Raising a lower bound one three-body moment at a time: two C–H σ bonds and one lone pair of 1,2-dioxetane with its C2–H7 and C2–H8 bonds stretched to 1.65 Å, with one electron removed

1,2-dioxetane (C₂H₄O₂, SMILES C1COO1, with its heavy atoms numbered from the left), with its C2–H7 and C2–H8 bonds stretched from 1.09 to 1.65 Å. We keep 6 electrons in 5 localized RHF/6-31G orbitals, and freeze the other 26. Filled in the mean field: 1 = p(O3), 2 = σ(C2–H7), 3 = σ(C2–H8). Empty: 4 = σ*(C2–H7), 5 = σ*(C2–H8).

Let a_p and b_p remove an up and a down electron from orbital p, and E_pq = a_p†a_q + b_p†b_q. Then H = Σ h_pq E_pq + ½ Σ (pq|rs) (E_pq E_rs − δ_qr E_ps) is defined by these rounded integrals, with h_pq = h_qp and (pq|rs) = (qp|rs) = (rs|pq). Any others are set to zero. That can drop small repulsion integrals, apart from their mean field, which we add to h. With that and the rounding, this H is only a model of the active space. Energies are in millihartree.
h11 = −2370, h22 = −2232, h33 = −2232, h44 = −1864, h55 = −1864, h12 = −76, h13 = 76, h14 = 10, h15 = −10, h23 = −128, h24 = −285, h25 = −15, h34 = −15, h35 = −285, h45 = 19
(11|11) = 778, (11|22) = 259, (11|33) = 259, (11|44) = 276, (11|55) = 276, (22|22) = 541, (22|33) = 327, (22|44) = 525, (22|55) = 332, (33|33) = 541, (33|44) = 332, (33|55) = 525, (44|44) = 547, (44|55) = 342, (55|55) = 547
(12|12) = 3, (13|13) = 3, (14|14) = 14, (15|15) = 14, (23|23) = 17, (24|24) = 162, (25|25) = 18, (34|34) = 18, (35|35) = 162, (45|45) = 20
(11|12) = 7, (11|13) = −7, (11|14) = −69, (11|15) = 69, (11|24) = 53, (11|25) = −9, (11|34) = −9, (11|35) = 53, (11|45) = −27, (22|13) = −7, (22|14) = 29, (22|15) = −9, (22|23) = 22, (22|24) = 13, (22|25) = −13, (22|34) = 35, (22|35) = 89, (33|12) = 7, (33|14) = 9, (33|15) = −29, (33|23) = 22, (33|24) = 89, (33|25) = 35, (33|34) = −13, (33|35) = 13, (44|13) = −9, (44|14) = 30, (44|15) = −8, (44|23) = 16, (44|25) = −15, (44|34) = 29, (44|35) = 98, (44|45) = −4, (55|12) = 9, (55|14) = 8, (55|15) = −30, (55|23) = 16, (55|24) = 98, (55|25) = 29, (55|34) = −15, (55|45) = −4
(12|24) = 17, (12|35) = 6, (12|45) = −4, (13|24) = −6, (13|35) = −17, (13|45) = 4, (14|15) = −11, (14|24) = −6, (14|35) = 7, (15|24) = −7, (15|35) = 6, (23|24) = 23, (23|25) = 12, (23|34) = 12, (23|35) = 23, (23|45) = 8, (24|25) = 11, (24|34) = −7, (24|35) = 46, (24|45) = −18, (25|34) = 6, (25|35) = −7, (25|45) = 13, (34|35) = 11, (34|45) = 13, (35|45) = −18

Here we take one electron away, and keep the same orbitals and geometry.

E₀ is the lowest energy of this finite-basis H for N↑ = 3 up and N↓ = 2 down electrons. Write u_p = a_p†a_p and d_p = b_p†b_p for the occupations. ⟨H⟩ is linear in the moments, the expectation values of normal-ordered products, which make up the reduced density matrices (RDMs). As H is real, we can take the state to be real, so that a product and its adjoint have the same moment. Minimizing ⟨H⟩ over all values of the moments that meet a chosen set of necessary conditions is a semidefinite program, and gives a lower bound (the variational 2-RDM method, or bootstrap).

The N-representability conditions that we impose are:
- Sum rules: ⟨(N↑ − 3)X⟩ = ⟨(N↓ − 2)X⟩ = 0, where X is 1, a_p†a_q or b_p†b_q.
- Products of occupations have the moments of some probability distribution over determinants. Any other moment has the box bounds ±0.5.
- The square O†O has ⟨O†O⟩ ≥ 0 for every real combination O of the operators in a chosen basis, so that their moment matrix ⟨A†B⟩ is positive semidefinite. It has a block for each way of changing N↑ and N↓: a†a (with b†b and 1), a†b, b†a, aa, ba, bb, a†a†, a†b†, b†b†, a, b, a† and b†. Complete blocks give the P (pair), Q (hole pair) and G (particle–hole) conditions.

This H is small enough to diagonalize, so we do that first. To make a trial state, we take the main kets of the exact lowest state, and optimize and round their amplitudes. This trial state, which we don't normalize, gives an upper bound. In its kets, pq creates the singlet pair a_p†b_q† + a_q†b_p†, pp creates a_p†b_p†, and a lone p creates a_p†.
ψ = 200|11 22 3⟩ − 200|11 33 2⟩ + 179|22 33 1⟩ − 30|22 55 1⟩ − 30|33 44 1⟩ − 29|11 44 3⟩ + 29|11 55 2⟩ − 17|11 22 5⟩ + 17|11 33 4⟩ − 17|14 33 2⟩ − 17|15 22 3⟩ + 11|11 24 3⟩ + 11|11 25 3⟩ − 11|11 34 2⟩ − 11|11 35 2⟩ − 10|22 33 4⟩ + 10|22 33 5⟩ − 9|11 22 4⟩ + 9|11 33 5⟩ − 6|11 24 5⟩ + 6|11 35 4⟩ + 6|44 55 1⟩ + 5|11 45 2⟩ − 5|11 45 3⟩ − 5|22 34 1⟩ − 5|25 33 1⟩ + 4|14 55 2⟩ + 4|15 44 3⟩ − 4|24 35 1⟩ + 3|22 45 3⟩ + 3|23 45 1⟩ − 3|33 45 2⟩ + 2|11 44 2⟩ − 2|11 55 3⟩ + 2|12 55 3⟩ + 2|13 44 2⟩ + 2|14 22 3⟩ + 2|14 33 5⟩ + 2|15 22 4⟩ + 2|15 33 2⟩ − 2|22 44 3⟩ − 2|22 55 3⟩ + 2|22 55 4⟩ + 2|33 44 2⟩ − 2|33 44 5⟩ + 2|33 55 2⟩
Its energy is U ≈ −8115.912, and its correlation energy, counted from the determinant of its most occupied natural orbitals, is 53. The orbitals hold 1.70, 1.60, 1.60, 0.05 and 0.05 electrons. By the gap we mean U minus the lower bound, and by a gain or loss a rise or fall of the lower bound.

Let T be a product that moves one or two electrons, and let Π project on a pattern of occupations of some spin orbitals that T leaves alone, its spectators. The Cauchy–Schwarz inequality gives |⟨ΠT⟩| ≤ √(⟨ΠT†T⟩⟨ΠTT†⟩), which is the condition from a 2×2 moment matrix. For T = a1†a2, say, T†T = u2(1 − u1) and TT† = u1(1 − u2). So the right side has the probabilities of the determinants that ΠT acts on and leads to, and our distribution gives both. With one spectator for a T that moves two electrons, or two for a T that moves one, the left sides for all the patterns share a single new three-body moment z: the average of T times the spectators' occupations. Each confines z to an interval, and if the intervals don't meet, the minimizer is ruled out.

We start with these operators in the basis:
Complete blocks: a†a, a†b, b†a
The bound is then −8129.10.

At each step we add one three-body moment with its inequalities. A candidate's conflict is the highest lower end of its intervals minus the lowest upper end, which is never positive in a true state. We work it out for every new moment whose patterns can all occur. Where it is positive, we shortlist the moments with the largest conflicts, the best by a cheap score that uses ψ, and a few at random. We try each candidate by solving again, and keep the best. Those that we show or work through are picked afterwards: the winner, and a random sample of the others. Choices are made before rounding, and ties or very near ties are broken arbitrarily. Gains, losses and computed bounds follow from the rounded gaps, so a very small gain or loss shows as zero. Moments, matrix entries, weights and other diagnostics are each rounded from unrounded values, so they can disagree in the last digits, or show as zero when small. Numbers are computed in floating point unless they are called proved. Proved bounds are rounded outwards, and the windows between them come from the printed numbers, as do percentages. By the minimizer we mean the optimal moments, taken near their analytic centre if they aren't unique.

Step 1. The gap is 13.19. We try 17 candidates, and show 10.
The off-diagonal moments that lower the minimizer's energy most, relative to ψ, are ⟨a2†b2†b4a4⟩ = −0.121 (−0.096 in ψ; coefficient 324 in ⟨H⟩, counting every term with this moment), ⟨a3†b3†b5a5⟩ = −0.121 (−0.096 in ψ; coefficient 324 in ⟨H⟩), ⟨a2†a4⟩ = −0.013 (−0.022 in ψ; coefficient −570 in ⟨H⟩) and ⟨a3†a5⟩ = −0.013 (−0.022 in ψ; coefficient −570 in ⟨H⟩).
The minimizer's likeliest determinants have these probabilities (and in ψ): u1u2u3d1d2 0.32 (0.33), u1u2u3d1d3 0.32 (0.33), u1u2u3d2d3 0.28 (0.27), u1u3u4d3d4 0.010 (0.0075), u1u2u5d2d5 0.010 (0.0075), u1u4u5d4d5 0.0070 (0.0003), u2u3u5d1d2 0.0050 (0.0024).
(a) Take T = a2†b2†b4a4 and z = ⟨u3T⟩. The minimizer has ⟨T⟩ = −0.1206 (−0.096 in ψ; coefficient 324 in ⟨H⟩).
For u3 = 1, |z| ≤ √(0.01373 × 0.6036) = 0.0910.
For u3 = 0, |⟨T⟩ − z| ≤ √(0.00719 × 0.0146) = 0.0102, so −0.1308 ≤ z ≤ −0.1104.
The conflict is 0.0194, and adding z gains 0.25.
(b) Take T = a3†b3†b5a5 and z = ⟨d4T⟩. The minimizer has ⟨T⟩ = −0.121 (−0.096 in ψ; coefficient 324 in ⟨H⟩).
For d4 = 1, |z| ≤ √(0.0074 × 0.010) = 0.009.
For d4 = 0, |⟨T⟩ − z| ≤ √(0.0136 × 0.608) = 0.091, so −0.212 ≤ z ≤ −0.030.
The conflict is 0.021, and adding z gains 0.32.
Other candidates:
T | spectators | conflict | gain
a3†a4 | u1, d2 | 0.021 | 0.00
a1†b1†b2a5 | u4 | 0.042 | 0.86
a2†b2†b5a5 | u3 | 0.050 | 0.16
b3†b4 | u2, d5 | 0.0012 | 0.00
b3†b5 | u3, d2 | 0.017 | 0.07
a3†b3†b4a4 | u2 | 0.050 | 0.16
a3†b3†b4a4 | u5 | 0.050 | 0.17
a3†b3†b5a5 | u2 | 0.019 | 0.25
We keep T = a1†b1†b2a5 with spectator u4.

Step 2. The gap is 12.33. We try 18 candidates, and show 7.
(a) Take T = a2†b2†b5a5 and z = ⟨u4T⟩. The minimizer has ⟨T⟩ = −0.053 (0.00 in ψ; coefficient 36 in ⟨H⟩).
For u4 = 1, |z| ≤ √(0.0068 × 0) = 0.000.
For u4 = 0, |⟨T⟩ − z| ≤ √(0 × 0.60) = 0.000, so −0.053 ≤ z ≤ −0.053.
The conflict is 0.053, and adding z gains 0.21.
(b) Take T = b4†b5 and z = ⟨u3d2T⟩. The minimizer has ⟨T⟩ = 0.00484 (0.0072 in ψ; coefficient 38 in ⟨H⟩), ⟨u3T⟩ = 0.00281 (0.0045 in ψ; coefficient 0 in ⟨H⟩) and ⟨d2T⟩ = −0.00117 (−0.001142 in ψ; coefficient −22 in ⟨H⟩).
For u3 = 1 and d2 = 1, |z| ≤ √(0.000372 × 0.00068) = 0.00050.
For u3 = 1 and d2 = 0, |⟨u3T⟩ − z| ≤ √(0.003298 × 0.01939) = 0.00800, so −0.00519 ≤ z ≤ 0.01081.
For u3 = 0 and d2 = 1, |⟨d2T⟩ − z| ≤ √(0.0095 × 0) = 0.00000, so −0.00117 ≤ z ≤ −0.00117.
For u3 = 0 and d2 = 0, |⟨T⟩ − ⟨u3T⟩ − ⟨d2T⟩ + z| ≤ √(0.00740 × 0.000684) = 0.00225, so −0.00545 ≤ z ≤ −0.00095.
The conflict is 0.00067, and adding z gains 0.00.
Other candidates:
T | spectators | conflict | gain
a1†b1†b2a4 | u3 | 0.049 | 1.24
a1†b1†b3a4 | u5 | 0.049 | 1.35
a3†b3†b4a4 | u2 | 0.048 | 0.12
a3†b3†b5a5 | u4 | 0.026 | 0.40
a4†b4†b3a5 | d1 | 0.0017 | 0.01
We keep T = a1†b1†b3a4 with spectator u5.

Step 3. The gap is 10.98. We try 15 candidates, and show 9.
Off the diagonal, the energy is lowered most by ⟨a2†b2†b4a4⟩ = −0.118 (−0.096 in ψ; coefficient 324 in ⟨H⟩), ⟨a3†b3†b5a5⟩ = −0.118 (−0.096 in ψ; coefficient 324 in ⟨H⟩), ⟨a2†a4⟩ = −0.017 (−0.022 in ψ; coefficient −570 in ⟨H⟩) and ⟨a3†a5⟩ = −0.017 (−0.022 in ψ; coefficient −570 in ⟨H⟩).
(a) Take T = a2†b2†b4a4 and z = ⟨u5T⟩. The minimizer has ⟨T⟩ = −0.118 (−0.096 in ψ; coefficient 324 in ⟨H⟩).
For u5 = 1, |z| ≤ √(0.0099 × 0.017) = 0.013.
For u5 = 0, |⟨T⟩ − z| ≤ √(0.0104 × 0.595) = 0.079, so −0.197 ≤ z ≤ −0.039.
The conflict is 0.026, and adding z gains 0.40.
(b) Take T = a3†b3†b4a4 and z = ⟨d5T⟩. The minimizer has ⟨T⟩ = −0.048 (0.00 in ψ; coefficient 36 in ⟨H⟩).
For d5 = 1, |z| ≤ √(0.0054 × 0) = 0.000.
For d5 = 0, |⟨T⟩ − z| ≤ √(0 × 0.60) = 0.000, so −0.048 ≤ z ≤ −0.048.
The conflict is 0.048, and adding z gains 0.04.
Other candidates:
T | spectators | conflict | gain
a2†b2†b4a4 | d5 | 0.019 | 0.22
a2†b2†b5a5 | u3 | 0.048 | 0.15
a2†b2†b5a5 | d4 | 0.048 | 0.04
a3†b3†b4a4 | u2 | 0.048 | 0.15
a3†b3†b5a5 | u1 | 0.016 | 0.23
a3†b3†b5a5 | u4 | 0.027 | 0.40
a3†b3†b5a5 | d4 | 0.019 | 0.22
We keep T = a2†b2†b4a4 with spectator u5.

Step 4. The gap is 10.58. We try 19 candidates, and show 6.
The minimizer's likeliest determinants have these probabilities (and in ψ): u1u2u3d1d3 0.34 (0.33), u1u2u3d1d2 0.33 (0.33), u1u2u3d2d3 0.26 (0.27), u1u3u4d3d4 0.011 (0.0075), u1u2u5d2d5 0.010 (0.0075), u1u3u4d1d4 0.0047 (0.0070), u2u4u5d1d5 0.0044 (0.0001).
(a) Take T = b1†b4 and z = ⟨u4u5T⟩. The minimizer has ⟨T⟩ = 0.047 (0.0440 in ψ; coefficient 20 in ⟨H⟩), ⟨u4T⟩ = −0.001 (0.004 in ψ; coefficient 60 in ⟨H⟩) and ⟨u5T⟩ = 0.000 (0.00024 in ψ; coefficient 16 in ⟨H⟩).
For u4 = 1 and u5 = 1, |z| ≤ √(0 × 0.012) = 0.000.
For u4 = 1 and u5 = 0, |⟨u4T⟩ − z| ≤ √(0.014 × 0.0087) = 0.011, so −0.012 ≤ z ≤ 0.010.
For u4 = 0 and u5 = 1, |⟨u5T⟩ − z| ≤ √(0.0042 × 0.0084) = 0.006, so −0.006 ≤ z ≤ 0.006.
For u4 = 0 and u5 = 0, |⟨T⟩ − ⟨u4T⟩ − ⟨u5T⟩ + z| ≤ √(0 × 0.66) = 0.000, so −0.048 ≤ z ≤ −0.048.
The conflict is 0.048, and adding z gains 0.16.
(b) Take T = a3†b3†b4a4 and z = ⟨u5T⟩. The minimizer has ⟨T⟩ = −0.044 (0.00 in ψ; coefficient 36 in ⟨H⟩).
For u5 = 1, |z| ≤ √(0 × 0) = 0.000.
For u5 = 0, |⟨T⟩ − z| ≤ √(0 × 0.60) = 0.000, so −0.044 ≤ z ≤ −0.044.
The conflict is 0.044, and adding z gains 0.32.
Other candidates:
T | spectators | conflict | gain
b2†b4 | u2, u3 | 0.038 | 0.20
b2†b4 | u2, u5 | 0.064 | 0.42
b2†b4 | u3, u4 | 0.028 | 0.10
b3†b5 | u3, u4 | 0.021 | 0.11
We keep T = b2†b4 with spectators u2 and u5.

Step 5. The gap is 10.16. We try 19 candidates, and show 10.
Off the diagonal, the energy is lowered most by ⟨a3†b3†b5a5⟩ = −0.119 (−0.096 in ψ; coefficient 324 in ⟨H⟩), ⟨a2†b2†b4a4⟩ = −0.110 (−0.096 in ψ; coefficient 324 in ⟨H⟩), ⟨a2†a4⟩ = −0.016 (−0.022 in ψ; coefficient −570 in ⟨H⟩) and ⟨d1a1†a4⟩ = 0.056 (0.034 in ψ; coefficient −138 in ⟨H⟩).
(a) Take T = a2†b2†b1a5 and z = ⟨d3T⟩. The minimizer has ⟨T⟩ = −0.0232 (−0.014 in ψ; coefficient 0 in ⟨H⟩).
For d3 = 1, |z| ≤ √(0.000177 × 0.264) = 0.0068.
For d3 = 0, |⟨T⟩ − z| ≤ √(0.0043 × 0) = 0.0000, so −0.0232 ≤ z ≤ −0.0232.
The conflict is 0.0164, and adding z gains 0.02.
(b) Take T = a3†b3†b5a5 and z = ⟨u4T⟩. The minimizer has ⟨T⟩ = −0.119 (−0.096 in ψ; coefficient 324 in ⟨H⟩).
For u4 = 1, |z| ≤ √(0.0083 × 0.016) = 0.012.
For u4 = 0, |⟨T⟩ − z| ≤ √(0.0124 × 0.599) = 0.086, so −0.205 ≤ z ≤ −0.033.
The conflict is 0.021, and adding z gains 0.34.
Other candidates:
T | spectators | conflict | gain
a3†a4 | u5, d2 | 0.040 | 0.17
b1†b5 | u4, u5 | 0.041 | 0.02
b2†b4 | u2, d3 | 0.018 | 0.02
b2†b4 | u4, d3 | 0.017 | 0.02
a2†b2†b5a5 | u3 | 0.040 | 0.07
a2†b2†b5a5 | u4 | 0.038 | 0.13
b3†b5 | u2, u3 | 0.016 | 0.06
b3†b5 | u3, u4 | 0.016 | 0.06
We keep T = a3†b3†b5a5 with spectator u4.

Step 6. The gap is 9.82. We try 16 candidates, and show 7.
(a) Take T = b3†b5 and z = ⟨u2u5T⟩. The minimizer has ⟨T⟩ = 0.064 (0.0618 in ψ; coefficient −570 in ⟨H⟩), ⟨u2T⟩ = 0.061 (0.0591 in ψ; coefficient 178 in ⟨H⟩) and ⟨u5T⟩ = 0.003 (−0.002 in ψ; coefficient 0 in ⟨H⟩).
For u2 = 1 and u5 = 1, |z| ≤ √(0.021 × 0.0040) = 0.009.
For u2 = 1 and u5 = 0, |⟨u2T⟩ − z| ≤ √(0.00229 × 0.60) = 0.037, so 0.024 ≤ z ≤ 0.098.
For u2 = 0 and u5 = 1, |⟨u5T⟩ − z| ≤ √(0.00038 × 0.000065) = 0.000, so 0.003 ≤ z ≤ 0.003.
For u2 = 0 and u5 = 0, |⟨T⟩ − ⟨u2T⟩ − ⟨u5T⟩ + z| ≤ √(0.0047 × 0.013) = 0.008, so −0.008 ≤ z ≤ 0.008.
The conflict is 0.021, and adding z gains 0.07.
(b) Take T = b3†b5 and z = ⟨u3u4T⟩. The minimizer has ⟨T⟩ = 0.064 (0.0618 in ψ; coefficient −570 in ⟨H⟩), ⟨u3T⟩ = 0.065 (0.06457 in ψ; coefficient 26 in ⟨H⟩) and ⟨u4T⟩ = −0.001 (0.0024 in ψ; coefficient 196 in ⟨H⟩).
For u3 = 1 and u4 = 1, |z| ≤ √(0.0060 × 0.014) = 0.009.
For u3 = 1 and u4 = 0, |⟨u3T⟩ − z| ≤ √(0 × 0.60) = 0.000, so 0.065 ≤ z ≤ 0.065.
For u3 = 0 and u4 = 1, |⟨u4T⟩ − z| ≤ √(0.0029 × 0.0080) = 0.005, so −0.006 ≤ z ≤ 0.004.
For u3 = 0 and u4 = 0, |⟨T⟩ − ⟨u3T⟩ − ⟨u4T⟩ + z| ≤ √(0.019 × 0) = 0.000, so 0.000 ≤ z ≤ 0.000.
The conflict is 0.065, and adding z gains 0.34.
Other candidates:
T | spectators | conflict | gain
b1†b5 | u3, u4 | 0.043 | 0.10
b2†b4 | u4, d3 | 0.023 | 0.03
b3†b5 | u2, u3 | 0.034 | 0.17
b3†b5 | u3, d4 | 0.019 | 0.08
b3†b5 | u5, d2 | 0.028 | 0.11
We keep T = b3†b5 with spectators u3 and u4.

Step 7. The gap is 9.48. We try 17 candidates, and show 8.
Off the diagonal, the energy is lowered most by ⟨a2†b2†b4a4⟩ = −0.110 (−0.096 in ψ; coefficient 324 in ⟨H⟩), ⟨a3†b3†b5a5⟩ = −0.110 (−0.096 in ψ; coefficient 324 in ⟨H⟩), ⟨a2†a4⟩ = −0.016 (−0.022 in ψ; coefficient −570 in ⟨H⟩) and ⟨a3†a5⟩ = −0.016 (−0.022 in ψ; coefficient −570 in ⟨H⟩).
The minimizer's likeliest determinants have these probabilities (and in ψ): u1u2u3d1d2 0.33 (0.33), u1u2u3d1d3 0.33 (0.33), u1u2u3d2d3 0.26 (0.27), u1u3u4d3d4 0.012 (0.0075), u1u2u5d2d5 0.012 (0.0075), u1u2u3d1d4 0.0046 (0.0040), u1u2u3d1d5 0.0046 (0.0040).
(a) Take T = a2†a5 and z = ⟨u4d3T⟩. The minimizer has ⟨T⟩ = 0.005 (−0.006 in ψ; coefficient −30 in ⟨H⟩), ⟨u4T⟩ = 0.001 (−0.0005 in ψ; coefficient 6 in ⟨H⟩) and ⟨d3T⟩ = −0.035 (−0.023 in ψ; coefficient 70 in ⟨H⟩).
For u4 = 1 and d3 = 1, |z| ≤ √(0.000057 × 0.0082) = 0.001.
For u4 = 1 and d3 = 0, |⟨u4T⟩ − z| ≤ √(0.0085 × 0) = 0.000, so 0.001 ≤ z ≤ 0.001.
For u4 = 0 and d3 = 1, |⟨d3T⟩ − z| ≤ √(0 × 0.59) = 0.000, so −0.035 ≤ z ≤ −0.035.
For u4 = 0 and d3 = 0, |⟨T⟩ − ⟨u4T⟩ − ⟨d3T⟩ + z| ≤ √(0.0044 × 0.340) = 0.039, so −0.078 ≤ z ≤ 0.000.
The conflict is 0.036, and adding z gains 0.17.
(b) Take T = b3†b5 and z = ⟨u5d2T⟩. The minimizer has ⟨T⟩ = 0.060 (0.0618 in ψ; coefficient −570 in ⟨H⟩), ⟨u5T⟩ = 0.003 (−0.002 in ψ; coefficient 0 in ⟨H⟩) and ⟨d2T⟩ = 0.027 (0.0258 in ψ; coefficient 154 in ⟨H⟩).
For u5 = 1 and d2 = 1, |z| ≤ √(0.012 × 0.0015) = 0.004.
For u5 = 1 and d2 = 0, |⟨u5T⟩ − z| ≤ √(0.0094 × 0.0031) = 0.005, so −0.002 ≤ z ≤ 0.008.
For u5 = 0 and d2 = 1, |⟨d2T⟩ − z| ≤ √(0 × 0.26) = 0.000, so 0.027 ≤ z ≤ 0.027.
For u5 = 0 and d2 = 0, |⟨T⟩ − ⟨u5T⟩ − ⟨d2T⟩ + z| ≤ √(0.0072 × 0.350) = 0.050, so −0.080 ≤ z ≤ 0.020.
The conflict is 0.023, and adding z gains 0.02.
Other candidates:
T | spectators | conflict | gain
a3†a4 | u1, d2 | 0.035 | 0.09
a3†a4 | u5, d2 | 0.036 | 0.17
a3†a4 | d1, d5 | 0.0068 | 0.01
b2†b4 | u4, d3 | 0.023 | 0.02
a2†b2†b5a5 | u3 | 0.031 | 0.10
a3†b3†b4a4 | u2 | 0.031 | 0.10
We keep T = a2†a5 with spectators u4 and d3.

Step 8. The gap is 9.31. We try 16 candidates, and show 11.
(a) Take T = a3†a4 and z = ⟨d2d5T⟩. The minimizer has ⟨T⟩ = 0.004 (−0.006 in ψ; coefficient −30 in ⟨H⟩), ⟨d2T⟩ = −0.036 (−0.023 in ψ; coefficient 70 in ⟨H⟩) and ⟨d5T⟩ = 0.000 (−0.0011 in ψ; coefficient −30 in ⟨H⟩).
For d2 = 1 and d5 = 1, |z| ≤ √(0 × 0) = 0.000.
For d2 = 1 and d5 = 0, |⟨d2T⟩ − z| ≤ √(0.000050 × 0.60) = 0.005, so −0.041 ≤ z ≤ −0.031.
For d2 = 0 and d5 = 1, |⟨d5T⟩ − z| ≤ √(0.0037 × 0.0053) = 0.004, so −0.004 ≤ z ≤ 0.004.
For d2 = 0 and d5 = 0, |⟨T⟩ − ⟨d2T⟩ − ⟨d5T⟩ + z| ≤ √(0.0090 × 0.334) = 0.055, so −0.095 ≤ z ≤ 0.015.
The conflict is 0.031, and adding z gains 0.07.
(b) Take T = a3†b3†b4a4 and z = ⟨u5T⟩. The minimizer has ⟨T⟩ = −0.031 (−0.003 in ψ; coefficient 36 in ⟨H⟩).
For u5 = 1, |z| ≤ √(0.0017 × 0.0018) = 0.002.
For u5 = 0, |⟨T⟩ − z| ≤ √(0 × 0.59) = 0.000, so −0.031 ≤ z ≤ −0.031.
The conflict is 0.029, and adding z gains 0.10.
Other candidates:
T | spectators | conflict | gain
a3†a4 | u2, d2 | 0.031 | 0.09
a3†a4 | u5, d2 | 0.037 | 0.15
a3†a4 | d2, d3 | 0.032 | 0.08
a3†a4 | d2, d4 | 0.030 | 0.07
a2†b2†b5a5 | u3 | 0.032 | 0.09
a4†b2†b4a5 | u1 | 0.0012 | 0.01
b3†b5 | u3, d2 | 0.023 | 0.02
a3†b3†b4a4 | u2 | 0.029 | 0.09
a1†b4†b5a3 | d2 | 0.0011 | 0.02
We keep T = a3†a4 with spectators u5 and d2.

Step 9. The gap is 9.16. We try 17 candidates, and show 11.
Off the diagonal, the energy is lowered most by ⟨a2†a4⟩ = −0.015 (−0.022 in ψ; coefficient −570 in ⟨H⟩), ⟨a3†a5⟩ = −0.015 (−0.022 in ψ; coefficient −570 in ⟨H⟩), ⟨a2†b2†b4a4⟩ = −0.109 (−0.096 in ψ; coefficient 324 in ⟨H⟩) and ⟨a3†b3†b5a5⟩ = −0.109 (−0.096 in ψ; coefficient 324 in ⟨H⟩).
(a) Take T = a1†b1†b5a5 and z = ⟨u3T⟩. The minimizer has ⟨T⟩ = −0.021 (−0.007 in ψ; coefficient 28 in ⟨H⟩).
For u3 = 1, |z| ≤ √(0 × 0.67) = 0.000.
For u3 = 0, |⟨T⟩ − z| ≤ √(0 × 0.0043) = 0.000, so −0.021 ≤ z ≤ −0.021.
The conflict is 0.021, and adding z gains 0.02.
(b) Take T = a4†b3†b1a5 and z = ⟨d4T⟩. The minimizer has ⟨T⟩ = −0.00712 (−0.0039 in ψ; coefficient 8 in ⟨H⟩).
For d4 = 1, |z| ≤ √(0.000000000049 × 0.010) = 0.00000.
For d4 = 0, |⟨T⟩ − z| ≤ √(0.01492 × 0.002811) = 0.00648, so −0.01360 ≤ z ≤ −0.00064.
The conflict is 0.00064, and adding z gains 0.00.
Other candidates:
T | spectators | conflict | gain
a1†a3 | d1, d3 | 0.00024 | 0.00
a1†b1†b4a4 | u2 | 0.021 | 0.02
a1†b1†b4a4 | u3 | 0.021 | 0.02
a1†b1†b5a5 | u2 | 0.021 | 0.02
a2†b1†b5a5 | d4 | 0.024 | 0.04
a2†b2†b5a5 | u3 | 0.030 | 0.10
a2†b2†b5a5 | u4 | 0.030 | 0.11
a3†b3†b4a4 | u2 | 0.030 | 0.10
a3†b3†b4a4 | u5 | 0.030 | 0.11
We keep T = a2†b2†b5a5 with spectator u4.

Step 10. The gap is 9.05. We try 15 candidates, and show 8.
The minimizer's likeliest determinants have these probabilities (and in ψ): u1u2u3d1d3 0.33 (0.33), u1u2u3d1d2 0.33 (0.33), u1u2u3d2d3 0.26 (0.27), u1u2u5d2d5 0.011 (0.0075), u1u3u4d3d4 0.010 (0.0075), u1u2u5d1d5 0.0064 (0.0070), u1u3u4d1d4 0.0061 (0.0070).
Take T = a2†b2†b3a5 and z = ⟨u4T⟩. The minimizer has ⟨T⟩ = −0.028 (−0.016 in ψ; coefficient 24 in ⟨H⟩).
For u4 = 1, |z| ≤ √(0.000039 × 0) = 0.000.
For u4 = 0, |⟨T⟩ − z| ≤ √(0 × 0.33) = 0.000, so −0.028 ≤ z ≤ −0.028.
The conflict is 0.028, and adding z gains 0.10.
Other candidates:
T | spectators | conflict | gain
a2†a5 | u3, d3 | 0.00022 | 0.00
b2†b3 | u2, u5 | 0.0028 | 0.03
b2†b4 | u2, d5 | 0.010 | 0.01
a2†b2†b3a5 | u3 | 0.028 | 0.10
b3†b5 | u3, d4 | 0.0092 | 0.01
a3†b3†b2a4 | u2 | 0.028 | 0.05
a3†b3†b2a4 | u5 | 0.028 | 0.06
We keep T = a2†b2†b3a5 with spectator u4.

Step 11. The gap is 8.95. We try 16 candidates, and show 9.
Off the diagonal, the energy is lowered most by ⟨a3†b3†b5a5⟩ = −0.110 (−0.096 in ψ; coefficient 324 in ⟨H⟩), ⟨a3†a5⟩ = −0.015 (−0.022 in ψ; coefficient −570 in ⟨H⟩), ⟨a2†b2†b4a4⟩ = −0.108 (−0.096 in ψ; coefficient 324 in ⟨H⟩) and ⟨a2†a4⟩ = −0.016 (−0.022 in ψ; coefficient −570 in ⟨H⟩).
(a) Take T = a1†b1†b5a5 and z = ⟨d4T⟩. The minimizer has ⟨T⟩ = −0.021 (−0.007 in ψ; coefficient 28 in ⟨H⟩).
For d4 = 1, |z| ≤ √(0 × 0.010) = 0.000.
For d4 = 0, |⟨T⟩ − z| ≤ √(0 × 0.66) = 0.000, so −0.021 ≤ z ≤ −0.021.
The conflict is 0.021, and adding z gains 0.03.
(b) Take T = a3†b3†b2a4 and z = ⟨u5T⟩. The minimizer has ⟨T⟩ = −0.027 (−0.016 in ψ; coefficient 24 in ⟨H⟩).
For u5 = 1, |z| ≤ √(0.00046 × 0.0015) = 0.001.
For u5 = 0, |⟨T⟩ − z| ≤ √(0 × 0.33) = 0.000, so −0.027 ≤ z ≤ −0.027.
The conflict is 0.026, and adding z gains 0.04.
Other candidates:
T | spectators | conflict | gain
a1†a2 | u3, d3 | 0.00061 | 0.00
a1†b1†b2a4 | u5 | 0.029 | 0.29
a1†b1†b5a5 | u3 | 0.021 | 0.03
a2†b3†b5a4 | d4 | 0.030 | 0.00
a3†b3†b2a4 | u2 | 0.026 | 0.04
a3†b3†b4a4 | u2 | 0.030 | 0.08
a3†b3†b4a4 | u5 | 0.030 | 0.10
We keep T = a1†b1†b2a4 with spectator u5.

Step 12. The gap is 8.66. We try 15 candidates, and show 8.
(a) Take T = a1†a4 and z = ⟨d1d4T⟩. The minimizer has ⟨T⟩ = 0.0279 (0.017 in ψ; coefficient 20 in ⟨H⟩), ⟨d1T⟩ = 0.0548 (0.034 in ψ; coefficient −138 in ⟨H⟩) and ⟨d4T⟩ = −0.0003 (0.0001 in ψ; coefficient 60 in ⟨H⟩).
For d1 = 1 and d4 = 1, |z| ≤ √(0.00183 × 0.0032) = 0.0024.
For d1 = 1 and d4 = 0, |⟨d1T⟩ − z| ≤ √(0.01000 × 0.6704) = 0.0819, so −0.0271 ≤ z ≤ 0.1367.
For d1 = 0 and d4 = 1, |⟨d4T⟩ − z| ≤ √(0 × 0.0043) = 0.0000, so −0.0003 ≤ z ≤ −0.0003.
For d1 = 0 and d4 = 0, |⟨T⟩ − ⟨d1T⟩ − ⟨d4T⟩ + z| ≤ √(0.001348 × 0.276) = 0.0193, so 0.0073 ≤ z ≤ 0.0459.
The conflict is 0.0076, and adding z gains 0.28.
(b) Take T = a3†b3†b4a4 and z = ⟨u2T⟩. The minimizer has ⟨T⟩ = −0.030 (−0.003 in ψ; coefficient 36 in ⟨H⟩).
For u2 = 1, |z| ≤ √(0 × 0.59) = 0.000.
For u2 = 0, |⟨T⟩ − z| ≤ √(0.0018 × 0.0014) = 0.002, so −0.032 ≤ z ≤ −0.028.
The conflict is 0.028, and adding z gains 0.08.
Other candidates:
T | spectators | conflict | gain
a1†b1†b4a4 | u2 | 0.028 | 0.15
a1†b1†b4a4 | u3 | 0.028 | 0.14
a1†b1†b4a4 | u5 | 0.028 | 0.18
a1†b1†b4a4 | d3 | 0.028 | 0.15
a1†b1†b4a4 | d5 | 0.028 | 0.14
a3†b2†b3a5 | u1 | 0.021 | 0.01
We keep T = a1†a4 with spectators d1 and d4.

Step 13. The gap is 8.38. We try 15 candidates, and show 6.
Off the diagonal, the energy is lowered most by ⟨a3†a5⟩ = −0.015 (−0.022 in ψ; coefficient −570 in ⟨H⟩), ⟨a3†b3†b5a5⟩ = −0.109 (−0.096 in ψ; coefficient 324 in ⟨H⟩), ⟨a2†b2†b4a4⟩ = −0.108 (−0.096 in ψ; coefficient 324 in ⟨H⟩) and ⟨d1a1†a4⟩ = 0.056 (0.034 in ψ; coefficient −138 in ⟨H⟩).
The minimizer's likeliest determinants have these probabilities (and in ψ): u1u2u3d1d3 0.33 (0.33), u1u2u3d1d2 0.33 (0.33), u1u2u3d2d3 0.26 (0.27), u1u2u5d2d5 0.012 (0.0075), u1u3u4d3d4 0.0078 (0.0075), u1u3u4d1d4 0.0071 (0.0070), u1u2u5d1d5 0.0054 (0.0070).
(a) Take T = a1†b1†b4a4 and z = ⟨u5T⟩. The minimizer has ⟨T⟩ = −0.027 (−0.007 in ψ; coefficient 28 in ⟨H⟩).
For u5 = 1, |z| ≤ √(0.000024 × 0.010) = 0.000.
For u5 = 0, |⟨T⟩ − z| ≤ √(0 × 0.66) = 0.000, so −0.027 ≤ z ≤ −0.027.
The conflict is 0.027, and adding z gains 0.17.
(b) Take T = a3†b3†b4a4 and z = ⟨u2T⟩. The minimizer has ⟨T⟩ = −0.030 (−0.003 in ψ; coefficient 36 in ⟨H⟩).
For u2 = 1, |z| ≤ √(0 × 0.59) = 0.000.
For u2 = 0, |⟨T⟩ − z| ≤ √(0.0017 × 0.0015) = 0.002, so −0.032 ≤ z ≤ −0.028.
The conflict is 0.028, and adding z gains 0.08.
Other candidates:
T | spectators | conflict | gain
a1†b1†b4a4 | u2 | 0.027 | 0.15
a1†b1†b4a4 | u3 | 0.023 | 0.14
a1†b1†b5a5 | d4 | 0.023 | 0.03
a3†b1†b4a4 | d5 | 0.026 | 0.03
We keep T = a1†b1†b4a4 with spectator u5.

With 13 three-body moments, the bound is −8124.12 and the gap is 8.21. We stop here to keep the program small. This is what each of the earlier moments is now worth:
T | spectators | gain when added | loss if removed now
a1†b1†b2a5 | u4 | 0.86 | 1.60
a1†b1†b3a4 | u5 | 1.35 | 0.00
a2†b2†b4a4 | u5 | 0.40 | 0.68
b2†b4 | u2, u5 | 0.42 | 0.45
a3†b3†b5a5 | u4 | 0.34 | 0.67
b3†b5 | u3, u4 | 0.34 | 0.28
a2†a5 | u4, d3 | 0.17 | 0.06
a3†a4 | u5, d2 | 0.15 | 0.17
a2†b2†b5a5 | u4 | 0.11 | 0.16
a2†b2†b3a5 | u4 | 0.10 | 0.09
a1†b1†b2a4 | u5 | 0.29 | 0.19
a1†a4 | d1, d4 | 0.28 | 0.27
For comparison, complete P, Q and G conditions with our distribution over determinants but none of these inequalities would leave a gap of 3.61. Adding the T1 and T2 conditions as well, ⟨O†O + OO†⟩ ≥ 0 for every cubic O, would leave 0.255.

The sum-of-squares certificate for the conditions that we chose, rounded to rational numbers and verified in exact arithmetic, proves E₀ ≥ −8124.13.

With the trial state, we have proved −8124.13 ≤ E₀ ≤ −8115.91, a window of 8.22, or 16% of ψ's correlation energy. Our earlier diagonalization gave E₀ ≈ −8116.14, so the lower bound is off by 7.99 and the upper by 0.23.